Quantum Max Cut on a tree with 8 vertices

On 8 qubits, hᵢⱼ = (1 − SWAPᵢⱼ)/2 projects on a singlet. Bound the top eigenvalue λ of Σ hᵢⱼ over the 7 edges 1–2, 2–3, 3–4, 4–5, 4–8, 6–7, 7–8.

Bounds are rounded outwards (lower ones down, upper ones up). Percentages come from the printed bounds, and the share of λ that the matching achieves is rounded down.

Any state's score bounds λ from below. A maximum cut, {1,3,5,6,8} | {2,4,7}, takes every edge, and scores 7/2 as a product state. Singlets on the matching 2–3, 4–8, 6–7 leave 1/4 on the other edges, and score 3 + 4/4 = 4.

From above, a star of d edges has Σh ≤ (d+1)/2, so the positive parts of 2⟨h⟩ − 1 form a fractional matching. Its dual, yᵢ + yⱼ ≥ 1 with y = 1 on {2,4,7} (0 elsewhere), gives λ ≤ (7 + 3)/2 = 5.

Squares of Hermitian operators are nonnegative, and expand by h² = h and {hᵢⱼ, hᵢₖ} = (hᵢⱼ + hᵢₖ − hⱼₖ)/2. Images are under (1 6)(2 7)(3 8).
  (3 − 2(h₁₂ + h₂₃))² = 9 − 6(h₁₂ + h₂₃) − 2h₁₃, weight 1, 2 images
  (2 − (h₃₄ + h₄₅ + h₄₈))² = 4 − 2(h₃₄ + h₄₅ + h₄₈) − 0.5(h₃₅ + h₃₈ + h₅₈), weight 3
The weighted sum is ≥ 0, with constant 2×9 + 3×4 = 30. Dropping non-edges, each coefficient of −h should reach 6:
  1–2, 6–7: 6
  2–3, 7–8: 6
  3–4, 4–8: 3×2 = 6
  4–5: 3×2 = 6
So λ ≤ 30/6 = 5.

Diagonalization certifies 4.87093 ≤ λ ≤ 4.87094. Measured from the lower end, the stars are 2.6% off and these squares 2.6%. At level k of a hierarchy, a semidefinite program finds the best sum of squares of degree-k polynomials in Paulis or swaps:
  Pauli level 1 (16 moments): λ ≤ 7.0001, 44% off
  swap level 1 (127 moments): λ ≤ 4.8881, 0.35% off
  Pauli level 2 (127 moments): λ ≤ 4.8752, 0.088% off
  swap level 1 plus products of two edges (185 moments): λ ≤ 4.87097, <0.001% off

Uncertified ⟨h⟩ at swap level 1 (in brackets, the top eigenstate), for one edge of each symmetry class: 0.81 (0.83) on 1–2, 0.66 (0.64) on 2–3, 0.61 (0.60) on 3–4, 0.73 (0.73) on 4–5.

Total spin 4 scores 0. For each lower total spin S, the top eigenvalue, and its bound from swap level 1 with ⟨hS²⟩ = S(S+1)⟨h⟩ imposed:
  S = 3, irrep [7,1], dimension 8 − 1 = 7: x/2 ≈ 2.181, where x⁴ − 9x³ + 26x² − 27x + 8 = 0; bound 2.182
  S = 2, irrep [6,2], dimension 28 − 8 = 20: 3.668; bound 3.804
  S = 1, irrep [5,3], dimension 56 − 28 = 28: 4.871; bound 4.885
  S = 0, irrep [4,4], dimension 70 − 56 = 14: 4.631; bound 4.644
Only S = 1 has a bound reaching λ.

By the printed squares alone, the matching achieves 4/5 ≥ 80.0% of λ.